A lower bound from overlapping impurity models for a C₁₄H₁₄ cation with one hexagon in the Hubbard model

The neutral parent is C₁₄H₁₄, with the SMILES C=CC(=C)C(=C)C1=CC(=C)C(=C)C=C1. Its 14 carbons, numbered in that order, have one π orbital each, and the 14 bonds are 1–2–3–4, 5–6, 7–8–9–10, 11–12, 13–14, 3–5, 5–7, 7–14, 9–11 and 11–13. The Hamiltonian is H = −t Σ hᵢⱼ + U Σ nᵢ↑nᵢ↓, where hᵢⱼ = Σσ (c†ᵢσ cⱼσ + h.c.) hops along a bond. Here t = 1 and U = 1.5, so energies are in units of t.

We bound E₀, the lowest energy of this finite lattice model with 13 π electrons, by writing H as small impurity models plus free electrons.

Bounds are rounded outwards (lower ones down, upper ones up). Gaps and their percentages come from the printed numbers.

The Hückel levels are ±2.328, ±1.987, ±1.438, ±1.206, ±0.874, ±0.522 and ±0.273, so 13 free electrons leave an open shell, with one in the orbital at −0.273. The best determinant found gives −12.518 and a matrix-product state of bond dimension 320 gives E₀ ≤ −13.108. The difference, 0.590, serves as the correlation energy.

Let P be the spin-summed density matrix of free electrons at a temperature τ. For τ = 0.3, the best of seven tried for single atoms, the chemical potential is −0.18 and the occupations, each rounded from its full value, are over 1.99 (×2), 1.97, 1.94, 1.82, 1.51, 1.15, 0.36, 0.17, 0.06, 0.02, 0.01 and under 0.01 (×2). In P, atom i is tied to just one other orbital, its bath fᵢ ∝ Σ Pᵢⱼcⱼ over j ≠ i. Since 1.5n↑n↓ = 0.75(n − 1)² + 0.75(n − 1), we take from H, for each atom, the two-orbital piece 0.75(nᵢ − 1)² − vΣσ(c†ᵢσfᵢσ + h.c.) + a(nᵢ − 1) + b(Σσ f†ᵢσfᵢσ − 1), with fᵢ normalized. What remains has no interaction, and the lowest energies of all the parts add up to a lower bound, although the fᵢ overlap. A piece's lowest energy is taken over all electron numbers. Below, fᵢ is row i of 100P, rounded and without its smallest entries; v, a and b are tuned; and the slack is the piece's mean in the trial state less its bound.

atom | fᵢ ∝ | v | a | b | energy ≥ | slack
1 | 80c₂ − 23c₄ − 10c₅ + 5c₃ − 4c₆ + 3c₈ + 3c₁₄ | 0.29 | 0.35 | 0.21 | −0.3259 | 0.043
2 | 80c₁ + 46c₃ − 10c₆ + 5c₄ − 5c₇ | 0.52 | 0.36 | 0.32 | −0.7309 | 0.029
3 | 69c₄ + 46c₂ + 42c₅ − 7c₈ − 6c₁₄ + 5c₁ + 4c₆ | 0.47 | 0.39 | 0.33 | −0.6379 | 0.052
4 | 69c₃ − 23c₁ − 19c₆ − 9c₇ + 5c₂ + 4c₅ + 3c₁₃ | 0.24 | 0.37 | 0.15 | −0.2438 | 0.055
5 | 71c₆ + 42c₃ + 42c₇ − 10c₁ − 8c₁₃ + 6c₁₂ − 5c₉ + 4c₄ + 3c₈ | 0.61 | 0.49 | 0.39 | −0.9035 | 0.041
6 | 71c₅ − 19c₄ − 15c₈ − 13c₁₄ − 10c₂ + 6c₁₁ − 4c₁ + 4c₃ + 4c₇ + 4c₁₀ + 3c₁₂ − 3c₁₃ | 0.22 | 0.38 | 0.14 | −0.2218 | 0.067
7 | 59c₈ + 54c₁₄ + 42c₅ − 15c₁₁ − 11c₁₀ − 9c₄ − 5c₂ − 5c₁₂ + 4c₆ + 4c₁₃ | 0.44 | 0.43 | 0.28 | −0.5868 | 0.053
8 | 59c₇ + 54c₉ − 22c₁₃ − 15c₆ + 9c₁₀ − 7c₃ − 6c₁₂ + 3c₁ + 3c₅ + 3c₁₄ | 0.28 | 0.42 | 0.19 | −0.3121 | 0.081
9 | 66c₁₀ + 54c₈ + 41c₁₁ − 17c₁₄ − 5c₅ + 4c₁₂ | 0.66 | 0.49 | 0.35 | −1.0014 | 0.037
10 | 66c₉ − 19c₁₂ − 11c₇ + 9c₈ − 5c₁₃ − 5c₁₄ + 4c₆ + 4c₁₁ | 0.16 | 0.47 | 0.08 | −0.1420 | 0.078
11 | 67c₁₂ + 52c₁₃ + 41c₉ − 15c₇ + 6c₆ + 4c₁₀ + 3c₁₄ | 0.67 | 0.35 | 0.26 | −1.0182 | 0.039
12 | 67c₁₁ − 19c₁₀ − 15c₁₄ + 8c₁₃ + 6c₅ − 6c₈ − 5c₇ + 4c₉ + 3c₆ | 0.21 | 0.44 | 0.12 | −0.2075 | 0.065
13 | 68c₁₄ + 52c₁₁ − 22c₈ − 8c₅ + 8c₁₂ − 5c₁₀ + 4c₇ + 3c₄ − 3c₆ | 0.35 | 0.37 | 0.22 | −0.4243 | 0.060
14 | 68c₁₃ + 54c₇ − 17c₉ − 15c₁₂ − 13c₆ − 6c₃ − 5c₁₀ + 3c₁ + 3c₈ + 3c₁₁ | 0.39 | 0.34 | 0.23 | −0.4933 | 0.049

The 14 pieces add up to at least −7.2494. H's one-body matrix less theirs has eigenvalues e = −2.058, −1.663, −1.172, −1.029, −0.738, −0.562, −0.561, −0.560, −0.558, −0.513, −0.273, −0.167, 0.258 and 0.676, and the remainder is Σ e(n − 1) over those orbitals, plus (U/2)(13 − 14) = −0.75. With 13 electrons Σ e(n − 1) is at least −6.086, so E₀ ≥ −0.75 − 6.086 − 7.2494 = −14.0854. The 14 pieces' slacks add up to 0.749, which is 77% of the 0.9774 between this and the upper bound.

With P unrounded, τ sets how far the baths reach. A piece can also be a bond with its baths (orthogonalized to it and each other), any one-body terms and tuned shares of U. Each bound is found and verified in about 0.6 s for atoms and 3.8 s for bonds, and gaps are shares of the correlation energy.

τ | neighbours' share of Σ Pᵢⱼ², i ≠ j | E₀ ≥ from 14 atoms | gap | E₀ ≥ from 14 bonds | gap
0.1 | 87% | −14.156 | 178% | −13.463 | 60%
0.2 | 90% | −14.108 | 169% | −13.443 | 57%
0.3 | 92% | −14.061 | 162% | −13.443 | 57%
0.5 | 96% | −14.106 | 169% | −13.467 | 61%
0.7 | 98% | −14.241 | 192% | −13.492 | 65%
1 | 99% | −14.408 | 220% | −13.532 | 72%
2 | 99.9% | −14.588 | 251% | −13.607 | 85%

Without baths, the bounds and gaps are −16.984 (657%) for atoms, −15.458 (398%) for bonds, −14.582 (250%) for triples and −13.750 (109%) for connected sets of four. At best, −13.443 ≤ E₀ ≤ −13.108. At other U, the best of those temperatures give:

U | best determinant | E₀ ≤ | τ | E₀ ≥ from atoms | gap | τ | E₀ ≥ from bonds | gap
0.5 | −15.486 | −15.553 | 0.1 | −15.816 | 393% | 0.1 | −15.627 | 110%
1 | −13.997 | −14.263 | 0.2 | −14.855 | 223% | 0.2 | −14.455 | 72%
2 | −11.104 | −12.082 | 0.5 | −13.367 | 131% | 0.5 | −12.560 | 49%
4 | −7.297 | −9.076 | 1 | −11.347 | 128% | 1 | −9.947 | 49%
8 | −4.477 | −6.210 | 2 | −9.291 | 178% | 2 | −7.589 | 80%